Sums of squares for a spin-½ chain of period two with XIZ, XXZ, ZZ and Z terms

Each cell n ∈ ℤ has two spins ½, with Pauli matrices (Xₙ, Yₙ, Zₙ) and (X′ₙ, Y′ₙ, Z′ₙ), and

H = Σₙ [−XₙZₙ₊₁ − 0.5 XₙX′ₙZₙ₊₁ + 0.75 ZₙZ′ₙ − 2 Zₙ].

Bound the ground-state energy per cell, e, by writing H as a constant plus squares.

Bounds are rounded outwards (lower ones down, upper ones up), but values after ≈ are rounded to the nearest. Gaps come from the printed numbers, unless stated otherwise.

Term by term, e ≥ −4.25. Anticommuting terms do better: (−0.5X₁X′₁Z₂ − 2Z₁)² = 4.25 and (−X₁Z₂ + 0.75Z₁Z′₁)² = 1.5625, so e ≥ −√4.25 − 1.25 ≥ −3.312.

A square A†A has a nonnegative mean, and a Pauli string's lies in [−1, 1]. Write ≃ for equality once summed over translates.
A = 5 − 4Z₁ − 3X₁Z₂ has A†A = 50 − 40Z₁ − 30X₁Z₂.
B = 5 − 4Z₁ − 3X₁X′₁Z₂ has B†B = 50 − 40Z₁ − 30X₁X′₁Z₂.
The summand of H is then ≃ (1/30) A†A + (1/60) B†B − 5/2 + (3/4) Z₁Z′₁, so e ≥ −5/2 − 3/4 = −13/4 ≈ −3.2500.

A better choice:
C = 12 − 11Z₁ − 4X₁Z₂ − 3X₁X′₁Z₂ has C†C = 290 − 264Z₁ + 24X′₁ − 96X₁Z₂ − 72X₁X′₁Z₂.
D = 9X₁ − 3Z₂ − 2X₁X′₁ − 8iY₁Z′₁ has D†D = 158 − 36X′₁ + 144Z₁Z′₁ − 54X₁Z₂ + 12X₁X′₁Z₂.
The summand of H is then ≃ (1/132) C†C + (1/198) D†D − 593/198 + (1/44) Z₁Z′₁ − (1/66) X₁X′₁Z₂, so e ≥ −593/198 − 1/44 − 1/66 = −1201/396 ≈ −3.0328.

Matrix-product states of bond dimension χ give e ≤ −2.98664 (χ = 2) and −2.98692 (χ = 4 to 32). From its unrounded means, the best has ⟨C†C⟩ = 3.5 and ⟨D†D⟩ = 1.29. With their weights these contribute 0.0265 + 0.0065 = 0.0330 to its excess of about 0.0459 over −1201/396, and the leftover strings the rest. The best product state found has −2.92456, which puts the correlation energy at about 0.06236. Gaps to −2.98692 below are fractions of that.

A semidefinite program finds the best squares built from all strings, of limited length, in a window of sites (ordered 1, 1′, 2, …), with leftover terms of H bounded by their size:

most factors | most sites spanned | window | strings | e ≥ | gap | time
1 | 1 | 4 | 13 | −3.434 | 717% | 0.02 s
1 | 1 | 12 | 37 | −3.422 | 698% | 0.04 s
2 | 2 | 4 | 40 | −3.011 | 39% | 0.04 s
2 | 2 | 10 | 112 | −2.9894 | 4.0% | 1 s
2 | 3 | 6 | 100 | −2.9881 | 1.9% | 0.5 s
3 | 3 | 4 | 112 | −3.011 | 39% | 0.2 s
3 | 3 | 6 | 208 | −2.98791 | 1.6% | 5 s
2 | 3 | 10 | 184 | −2.98714 | 0.35% | 8 s

So −2.98714 ≤ e ≤ −2.98692. The lower bound comes from the row (2, 3, 10), by a separate certificate that is not printed. The row (2, 3, 6) falls from −2.9881 to −2.9882 when the squares may not use YₙZₙ₊₁ anywhere and −2.9882 without XₙZₙ₊₁. Dropping ZₙZₙ₊₁, Yₙ, Zₙ, Xₙ, YₙX′ₙ or Z′ₙZₙ₊₁ alone widens its unrounded gap by under 6%. Other strings, which it uses no more than these, were not tested.

uncertified mean | best row's optimum | trial state
XₙZₙ₊₁ | 0.324 | 0.324
XₙX′ₙZₙ₊₁ | 0.265 | 0.264
ZₙZ′ₙ | −0.924 | −0.924
Zₙ | 0.919 | 0.919
X′ₙ | 0.258 | 0.258